Particular solutions in a convex quadrilateral

The vertices are A(0, 0), B(2, 0), C(6, 2) and D(1, 2), anticlockwise. Enclose the lowest eigenvalues of the continuum −∇² with hard walls.

Bounds are rounded outwards (lower ones down, upper ones up), and the relative error ε is rounded up.

In polar coordinates about a corner, with θ = 0 on the next side and continuous across the polygon, write [ν] = J_ν(1.98r) sin νθ. If ν is a multiple of 180°/angle, this vanishes on both adjacent sides. The sum u of the terms below solves −∇²u = 1.98²u exactly, and is fitted to be small on the walls. Every fit starts from an accurate finite-element estimate of the level.

corner | angle | terms | r, θ at (1.8, 1) | value there
A | 63.43° | −0.14[2.838] − 0.02[5.675] | 2.059, 29.1° | −0.0616
B | 153.43° | 0.69[1.173] + 0.11[2.346] − 0.09[3.519] + 0.26[4.693] + 0.18[5.866] − 0.29[7.039] | 1.020, 74.7° | 0.3937
C | 26.57° | −0.12[6.776] | 4.317, 13.4° | −0.0406
D | 116.57° | 1.32[1.544] − 0.5[3.088] + 0.2[4.633] − 0.31[6.177] − 0.09[7.721] | 1.281, 65.2° | 0.7071

side | u at its midpoint, corner by corner | proved bound on its size along the side
AB | −0.002 + 0.009 = 0.007 | 0.034
BC | 0.019 − 0.032 = −0.013 | 0.034
CD | 0.0393 − 0.0394 = −0.0001 | 0.025
DA | −0.002 + 0.006 = 0.004 | 0.025

On the disc of radius 0.95 about (1.8, 1), the angular mean of u is 0.999 J₀(1.98r), whose square integrates to 0.999²π×0.95²(J₀² + J₁²), with J₀ = 0.293 and J₁ = 0.582 at the rim. So ‖u‖ ≥ 1.09. Then ε = (wall maximum)√area/‖u‖ ≤ 0.034√7/1.09 ≤ 0.083, and Moler–Payne puts a level between 1.98²/(1 ± ε), in [3.61, 4.28]. It is λ₁, since finite elements prove λ₂ ≥ 6.91. Longer sums, with the wavenumber refitted, give:

terms | relative error ε | lower | upper | time
16 | 0.0073 | 3.931 | 3.989 | 0.1 s
24 | 0.0020 | 3.950 | 3.967 | 0.2 s
32 | 0.00039 | 3.9570 | 3.9602 | 0.2 s
40 | 9.0×10⁻⁵ | 3.95825 | 3.95898 | 0.3 s
48 | 1.8×10⁻⁵ | 3.95854 | 3.95869 | 0.3 s

With one corner left out and all 32 terms placed at the others, ε is 0.027 without B (ν = 1.173), 0.012 without A (ν = 2.838), 0.0081 without D (ν = 1.544) and 0.00044 without C (ν = 6.776).

Higher levels are enclosed in the same way, and numbered by finite-element bounds on their neighbours.

level | the one before ≤ | the next ≥ | ε, 48 terms | enclosure
2 | 3.96 | 10.2 | 7.2×10⁻⁵ | 6.9739 to 6.9751
3 | 6.98 | 12.1 | 0.00011 | 10.3762 to 10.3786
4 | 10.4 | 13.9 | 0.00038 | 12.3567 to 12.3662